12 repelling beads joined by 16 springs

Classical beads a to l move in three dimensions. Each of the springs ab, al, bc, bi, cd, ch, de, ef, ek, fg, fl, gh, hi, ij, jk, kl has the energy r²/2, and each of the 66 pairs of beads adds −ln r, r being their distance. Springs can cross. Enclose the lowest energy E₀.

Bounds are rounded outwards (lower ones down, upper ones up), the best c down, and energies in other dimensions up. Unless stated otherwise, gaps come from the printed bounds, and shares of the gap are rounded so that they add up.

For any w > 0, −ln r ≥ m(w) − wr²/2 with m = (1 + ln w)/2, and equality at w = 1/r². Giving each pair a weight w leaves Σ m(w) plus a quadratic form in the positions, with the matrix Ω = L − L(w), where L is the springs' graph Laplacian and L(w) that of the weights. So Ω ⪰ 0 proves E₀ ≥ Σ m(w).

Equal weights. The degrees are 2, 3, 3, 2, 3, 3, 2, 3, 3, 2, 3, 3, and det(λ − L) = λ(λ − 1)²(λ − 3)²(λ − 4)(λ³ − 10λ² + 29λ − 22)². Its lowest nonzero root, 1, must cover the eigenvalue 12w of L(w), so w = 0.08333 (rounded down) and E₀ ≥ −49.01.

Paths. There are 16, 24, 26 pairs at graph distances D = 1, 2, 3. Try w = c/D². By Cauchy–Schwarz a pair's r² is at most D times the sum of r² along a shortest path, so it loads each spring there by c/D, shared equally among such paths. The loads, divided by c, are
ab al cd de fg gh ij jk: 1 + 3/2 + (11/2)/3 = 4.3333
bc ek fl hi: 1 + 3/2 + 5/3 = 4.1667
bi ch ef kl: 1 + 3/2 + (7/2)/3 = 3.6667
Loads up to 1 keep Ω ⪰ 0, so c ≈ 0.2308. The unrounded c gives m ≈ −0.2332, −0.9263, −1.3318 and E₀ ≥ −60.59. Testing Ω directly allows c = 0.36, for −45.92.

Free weights. E is convex in the Gram matrix of the beads, so its minimum in 11 dimensions is easy to find, and its unrounded distances give the best w, here rounded down.
pairs | D | r | w | m | r in 3D
ab al cd de fg gh ij jk | 1 | 2.136 | 0.219 | −0.2593 | 2.08–2.20
bc ek fl hi | 1 | 2.072 | 0.232 | −0.2305 | 2.02–2.40
bi ch ef kl | 1 | 1.756 | 0.324 | −0.0635 | 1.16–1.87
ac af bd dk ej gi gl hj | 2 | 3.657 | 0.0747 | −0.7971 | 3.49–4.09
ai ak bj cg df dh eg jl | 2 | 3.196 | 0.0978 | −0.6624 | 2.93–3.22
bh ci el fk | 2 | 2.537 | 0.155 | −0.4322 | 2.10–2.76
bl ce fh ik | 2 | 3.462 | 0.0834 | −0.7421 | 3.47
ad ag dj gj | 3 | 4.395 | 0.0517 | −0.9811 | 3.87–5.05
ae ah bg cj di dl fj gk | 3 | 3.957 | 0.0638 | −0.8760 | 3.60–4.27
aj dg | 3 | 3.474 | 0.0828 | −0.7457 | 3.24
be bf ck cl ei fi hk hl | 3 | 4.113 | 0.0591 | −0.9143 | 4.04–4.30
bk cf eh il | 3 | 3.768 | 0.0704 | −0.8268 | 3.77
Ω has the diagonal 0.903, 1.562, 1.562, 0.903, 1.562, 1.562, 0.903, 1.562, 1.562, 0.903, 1.562, 1.562, and exact elimination finds only the positive pivots 0.903, 0.886, 0.997, 0.406, 0.364, 0.971, 0.128, 0.01, 0.01, 0.004, 0.004. So E₀ ≥ −42.67. Weights of 14 digits (0.01 s) give −42.64, and with the best of 150 descents in 3D,
−42.64 ≤ E₀ ≤ −41.83.

Relative to the spring energy, which the virial theorem fixes at 33, the gap is 22% with equal weights, 57% with paths, 12% with the best c and 2.5% with free weights. The relaxed optimum spans 4 dimensions (numerically), with Σx² = 23.1, 20.9, 9.12, 9.12 along its principal axes. The trial has Σx² = 23.9, 23.5, 15.4. Of the gap, from unrounded values, 19.2% is the quadratic form Ω, and the tangents lose 80.8%, led by the rows of bi (33.9%), bh (10.0%) and ad (9.0%). The best energies found in 1D (−19.82) and in 2D (−38.22) obey the same bound.